Grand potential of free fermions on the face-centred cubic lattice with two types of bond at T = 1

The infinite face-centred cubic lattice has a site at each integer (r₁,r₂,r₃). Sites that differ by (1,0,0), (0,1,0) or (0,0,1) share a bond of type 1, and those that differ by (1,−1,0), (1,0,−1) or (0,1,−1) share a bond of type 2. Spinless fermions hop with the one-particle matrix h, whose elements are −1 on type 1 and −2 on type 2, with site energies 1 measured from the chemical potential. With Boltzmann's constant 1, bound W = 1/2 − T ln 2 − Ω, where Ω is the grand potential per site.

Bounds are rounded outwards (lower ones down, upper ones up), and the gaps between them come from the printed numbers.

Over h's eigenvalues ε, Ω = ⟨ε⟩/2 − T⟨ln 2cosh(ε/2T)⟩. So W is the mean of g(x) = ln cosh((1/2)√x) over the spectrum of x = h². As a sum of T ln(1 + x/ν²) over Matsubara frequencies ν, g has derivatives of alternating sign. The largest absolute row sum of h is 19, so x ≤ 361.

Summing the squares in a row of hᵏ gives the diagonal of h²ᵏ.
h²: 6×2² + 7×1² = 31; h⁴: 31² + 12×8² + 12×6² + 18×4² + 6×2² + 6×1² = 2479; h⁶: 6×156² + 6×114² + 77² + 6×54² + 12×51² + 12×48² + 12×36² + 6×30² + 18×24² + 6×21² + 12×18² + 12×12² + 6×8² + 14×6² + 12×3² + 6×1² = 346861.

For k = 0, 1, …, the moments mₖ = ⟨xᵏ⟩ begin 1, 31, 2479, 346861, 63907663, 13311783121, 2956566808141. The means of (361 − x)xᵏ begin 330, 8712, 548058, 61309158, 9758883222, 1848986898540.

A Gauss, Radau or Lobatto rule replaces the spectrum by a few weighted nodes with the same moments up to order K, fixing none, one or both ends of x's range as nodes. The others are the roots of a polynomial that is orthogonal under the weight which vanishes at those ends. The rule integrates a Hermite interpolant of g, whose remainder has one sign, so rules with a node at 0 give lower bounds and the others upper bounds.
K = 1: Lobatto gives (330/361) g(0) + (31/361) g(361), so W ≥ 0.756.
   Gauss gives g(31), so W ≤ 2.095.
K = 2: Radau gives 0.6123 g(0) + (961/2479) g(2479/31), so W ≥ 1.464.
   Radau gives 0.98625 g(132/5) + (23/1673) g(361) ≈ 1.856 + 0.121, so W ≤ 1.977.
K = 3: Lobatto gives 0.5305 g(0) + 0.46458 g(62.908) + 0.004914 g(361) ≈ 0 + 1.5205 + 0.0433, so W ≥ 1.563.
   Gauss, from the roots of 253x² − 45002x + 767875, gives 0.91491 g(19.118) + 0.085092 g(158.76) ≈ 1.3775 + 0.4771, so W ≤ 1.855.
K = 4: Radau, from the roots of x² − 243.37x + 8272.7, gives 0.3877 g(0) + 0.57527 g(40.849) + 0.03704 g(202.5) ≈ 0 + 1.4406 + 0.2379, so W ≥ 1.678.
   Radau, from the roots of x² − 147.3x + 2227, gives 0.88076 g(17.11) + 0.11747 g(130.2) + 0.0017734 g(361) ≈ 1.225 + 0.589 + 0.016, so W ≤ 1.830.

Gaps are relative to the last row's midpoint, W ≈ 1.75, and some odd K are skipped.
K | W ≥ | W ≤ | gap/W
5 | 1.696 | 1.787 | 5.2%
6 | 1.720 | 1.776 | 3.2%
7 | 1.726 | 1.760 | 1.9%
8 | 1.735 | 1.757 | 1.3%
10 | 1.7420 | 1.7505 | 0.49%
12 | 1.7442 | 1.7478 | 0.21%
14 | 1.7451 | 1.7466 | 0.086%
These rules and 14 exact moments took 0.2 s. The high-temperature series begins with about 3.875 − 12.91 + 120.4 − 1684 ≈ −1573, with growing terms. Over a range of T, K = 8 gives:
T | W ≥ | W ≤
4 | 0.832936 | 0.832941
2 | 1.3114 | 1.3125
1 | 1.735 | 1.757
1/2 | 1.992 | 2.066
1/4 | 2.123 | 2.238

Now reverse the hopping's sign on the (1,−1,0) bonds.
h²: 6×2² + 7×1² = 31; h⁴: 31² + 2×14² + 4×10² + 8×8² + 2×6² + 18×4² + 10×2² + 6×1² = 2671.
The moments become 1, 31, 2671, 328621, 48169423, 7800901201, …, first differing at m₂. With the same K for both models, it takes K = 5 to prove that this raises Ω, by W ≤ 1.676 against the old bound, W ≥ 1.696.